Exactly solvable pieces for the mixed-spin (5/2, 1/2) Heisenberg model on a bond-depleted body-centred cubic lattice, J = (2/3, 1, 3/4)

Spins 5/2 (A sites) and 1/2 (B sites) sit on an infinite body-centred cubic lattice with 1/4 of its bonds removed. Its 3D cell has four sites (A1 to A3, B), and A2(0,−1,1) is A2 shifted by (0,−1,1) cells. Each cell's twelve bonds form three symmetry classes:
class 1, J₁ = 2/3: A1–A2, A1–A2(0,−1,1), A1–A3, A1–A3(−1,0,−1), A2–A3(0,0,−1), A2–A3(−1,1,−1) (making a connected net)
class 2, J₂ = 1: A1–B(0,−1,0), A2–B, A3–B (making three-arm stars)
class 3, J₃ = 3/4: A1–A1(1,0,0), A2–A2(1,0,0), A3–A3(1,0,0) (making chains)
H = Σ J Sᵢ·Sⱼ counts each bond once, with ħ = 1. Bound the ground-state energy per site, e.

Decimal bounds are rounded outwards (lower ones down, upper ones up). Gaps and percentages come from the printed numbers.

Let cₖ be the mean of ⟨S·S⟩ over class k. The classes have 3/2, 3/4 and 3/4 bonds per site, so e = c₁ + (3/4)c₂ + (9/16)c₃. An operator inequality on a small piece, averaged over its symmetry copies, constrains c₁, c₂ and c₃ in any state. Minimizing e under such constraints gives a lower bound. A piece's sites are numbered as listed, and a sum of spins shares its letter with its quantum number.

Single bonds allow −35/4 ≤ c₁, c₃ ≤ 25/4 for spins 5/2 and 5/2 and −7/4 ≤ c₂ ≤ 5/4 for spins 1/2 and 5/2, so e ≥ −959/64, with the optimum c = (−35/4, −7/4, −35/4).

Stars.
(a) On the three-arm star {B, A2, A3, A1(0,1,0)}, K = S₂+S₃+S₄ and T = S₁+K give S₁·K = (1/2)T(T+1) − (1/2)K(K+1) − 3/8, with minimum −17/4 at (K, T) = (15/2, 7) (next −15/4 at (13/2, 6), then −13/4 at (11/2, 5)). Its three bonds of class 2 give 3c₂ ≥ −17/4, which the last optimum's −21/4 violates.
(b) On the four-arm star {A1, B(0,−1,0), A2, A1(1,0,0), A1(−1,0,0)}, K = S₂+S₃+S₄+S₅ and T = S₁+K give S₁·K = (1/2)T(T+1) − (1/2)K(K+1) − 35/8, with minimum −45/2 at (K, T) = (8, 11/2) (next −20 at (7, 9/2), then −35/2 at (6, 7/2)). Its bonds 1–3 (class 1), 1–2 (class 2) and 1–4, 1–5 (class 3) give c₁ + c₂ + 2c₃ ≥ −45/2, which the last optimum's −28 violates.
(c) On the seven-arm star {A1, B(0,−1,0), A2, A3, A1(1,0,0), A1(−1,0,0), A2(0,−1,1), A3(−1,0,−1)}, K = S₂+…+S₈ and T = S₁+K give S₁·K = (1/2)T(T+1) − (1/2)K(K+1) − 35/8, with minimum −165/4 at (K, T) = (31/2, 13) (next −155/4 at (29/2, 12), then −145/4 at (27/2, 11)). Its bonds 1–3, 1–4, 1–7, 1–8 (class 1), 1–2 (class 2) and 1–5, 1–6 (class 3) give 4c₁ + c₂ + 2c₃ ≥ −165/4, which the last optimum's −217/4 violates.
By (a), (b) and (c), e = (5/32)(3c₂) + (1/24)(c₁ + c₂ + 2c₃) + (23/96)(4c₁ + c₂ + 2c₃) ≥ −85/128 − 15/16 − 1265/128 = −735/64, now at c = (−25/4, −17/12, −89/12).

Complete multipartite pieces.
(d) On the square {A1, A2(1,0,0), A2, A1(1,0,0)} (opposite corners first), K = S₁+S₂, L = S₃+S₄ and T = K+L give K·L = (1/2)T(T+1) − (1/2)L(L+1) − (1/2)K(K+1), with minimum −30 at (K, L, T) = (5, 5, 0) (next −29 at (5, 5, 1)). Its bonds 1–3, 2–4 (class 1) and 1–4, 2–3 (class 3) give 2c₁ + 2c₃ ≥ −30, which the last optimum's −82/3 satisfies.
They gain nothing, as c = (−25/4, −17/12, −89/12) still satisfies all 4 inequalities kept for these pieces. The others aren't listed here.

Trial states give upper bounds.
Put A2 and A3 down and A1 and B up, reversing with each step along the first, second or third axis. Then 6 of 6, 3 of 3 and 3 of 3 bonds are antiparallel, so c = (−25/4, −5/4, −25/4) and e ≤ −685/64 < −10.7031.
On each antiparallel bond, with i up and j down, now apply exp(−2iθ SˣᵢSʸⱼ), and write s = sin θ, u = cos θ. These gates commute, and a partner of spin S shortens a site's mean spin by u^(2S). Summing 2S over a site's partners gives m = 31 (A1, A2, A3) and 15 (B). With g = uᵐ⁻¹, a gated bond's ⟨S·S⟩ is multiplied by gᵢgⱼ + s(gᵢ + gⱼ):
  c₁ = −(25/4)u⁶⁰ − (25/2)su³⁰
  c₂ = −(5/4)u⁴⁴ − (5/4)su¹⁴ − (5/4)su³⁰
  c₃ = −(25/4)u⁶⁰ − (25/2)su³⁰
At s = 0.03, c ≈ (−6.4534, −1.2997, −6.4534) and e ≤ −11.0582.

Each row keeps the pieces above it, except in the last column. Gaps run from the exact fractions above to the −11.0582 of the gated state, relative to its magnitude.
pieces added | inequalities kept for these pieces (the strongest for each left side) | e ≥ | gap | e ≥ from these and single bonds
single bonds | 6 | −14.9844 | 36% | −14.9844
stars | 17 | −11.4844 | 3.9% | −11.4844
complete multipartite pieces | 4 | −11.4844 | 3.9% | −12.4844
The last column also rests on:
  4c₁ + 2c₃ ≥ −85/2, from equal weights on the complete bipartite graph of 2 + 3 sites {A1, A2(−1,0,0), A2, A1(−1,0,0), A3(−1,0,−1)}
  for complete multipartite pieces, e = (3/4)c₂ + (1/16)(2c₁ + 2c₃) + (7/32)(4c₁ + 2c₃) ≥ −21/16 − 15/8 − 595/64 = −799/64
Of the inequalities kept in all rows together, 16 aren't printed above, as no bound in the table needs them.

So −11.4844 ≤ e ≤ −11.0582. The gated state leaves slack 0.3509 in (a), 1.8401 in (b) and 1.2299 in (c). Multiplied by 5/32, 1/24 and 23/96, that is 13%, 18% and 69% of the gap of 0.4262. With e ≤ −11.0582, single bonds and the lettered inequalities force c₁ ≤ −5.657; −1.417 ≤ c₂ ≤ −0.507; −7.872 ≤ c₃ ≤ −2.214.

Varying J₃ alone also uses:
  4c₁ + c₂ ≥ −115/4, from equal weights on the five-arm star {A1, B(0,−1,0), A2, A3, A2(0,−1,1), A3(−1,0,−1)}
The bound is then a broken line:
J₃ | optimal c | e ≥
0 to 2/3 | (−41/6, −17/12, −25/4) | −379/48 − (75/16)J₃
2/3 to 2 | (−25/4, −17/12, −89/12) | −117/16 − (89/16)J₃